10 repelling beads joined by 9 springs into a tree

Classical beads a to j move in three dimensions. Each of the springs ab, bc, bh, bi, bj, cd, ce, cf, cg has the energy r²/2, and each of the 45 pairs of beads adds 1/r, r being their distance. Springs can cross. Enclose the lowest energy E₀.

Bounds are rounded outwards (lower ones down, upper ones up), the best c down, and energies in other dimensions up. Unless stated otherwise, gaps come from the printed bounds.

For any w > 0, 1/r ≥ m(w) − wr²/2 with m = (3/2)w^(1/3), and equality at w = 1/r³. Giving each pair a weight w leaves Σ m(w) plus a quadratic form in the positions, with the matrix Ω = L − L(w), where L is the springs' graph Laplacian and L(w) that of the weights. So Ω ⪰ 0 proves E₀ ≥ Σ m(w).

Equal weights. The degrees are 1, 5, 5, 1, 1, 1, 1, 1, 1, 1, and det(λ − L) = λ(λ − 1)⁶(λ − 5)(λ² − 7λ + 2). Its lowest nonzero root, 0.2984, must cover the eigenvalue 10w of L(w), so w = 0.02984 and E₀ ≥ 20.93.

Paths. There are 9, 20, 16 pairs at graph distances D = 1, 2, 3. Try w = c/D³. By Cauchy–Schwarz a pair's r² is at most D times the sum of r² along a shortest path, so it loads each spring there by c/D², shared equally among such paths. The loads, divided by c, are
bc: 1 + 8/4 + 16/9 = 4.7778
ab bh bi bj cd ce cf cg: 1 + 4/4 + 4/9 = 2.4444
Loads up to 1 keep Ω ⪰ 0, so c ≈ 0.2093. The unrounded c gives m ≈ 0.8906, 0.4453, 0.2969 and E₀ ≥ 21.67. Testing Ω directly allows c = 0.3359, for 25.37.

Free weights. E is convex in the Gram matrix of the beads, so its minimum in 9 dimensions is easy to find, and its unrounded distances give the best w, here rounded down.
pairs | D | r | w | m | r in 3D
ab bh bi bj cd ce cf cg | 1 | 1.367 | 0.391 | 1.0969 | 1.37
bc | 1 | 2.090 | 0.109 | 0.7165 | 2.11
ac bd be bf bg ch ci cj | 2 | 2.952 | 0.0388 | 0.5078 | 2.97
ah ai aj de df dg ef eg fg hi hj ij | 2 | 2.012 | 0.122 | 0.7440 | 1.75–2.47
ad ae af ag dh di dj eh ei ej fh fi fj gh gi gj | 3 | 3.710 | 0.0195 | 0.4037 | 3.44–4.02
Ω has the diagonal 0.126, 3.172, 3.172, 0.126, 0.126, 0.126, 0.126, 0.126, 0.126, 0.126, and exact elimination finds only the positive pivots 0.126, 0.233, 1.03, 0.003, 0.003, 0.003, 0.001, 0.003, 0.002. So E₀ ≥ 28.94. Weights of 14 digits (<0.01 s) give 28.97, and with the best of 150 descents in 3D,
28.97 ≤ E₀ ≤ 29.27.

Relative to the upper bound, the gap is 28% with equal weights, 26% with paths, 13% with the best c and 1.0% with free weights. The relaxed optimum spans 7 dimensions (numerically), with Σx² = 23.6, 2.02, 2.02, 2.02, 2.02, 2.02, 2.02 along its principal axes. The trial has Σx² = 24.1, 6.10, 6.10. Of the gap, from unrounded values, under 0.1% is the quadratic form Ω, and the tangents lose over 99.9%, led by the rows of ah (86.3%) and ad (13.6%). The best energies found in 1D (36.18) and in 2D (30.18) obey the same bound.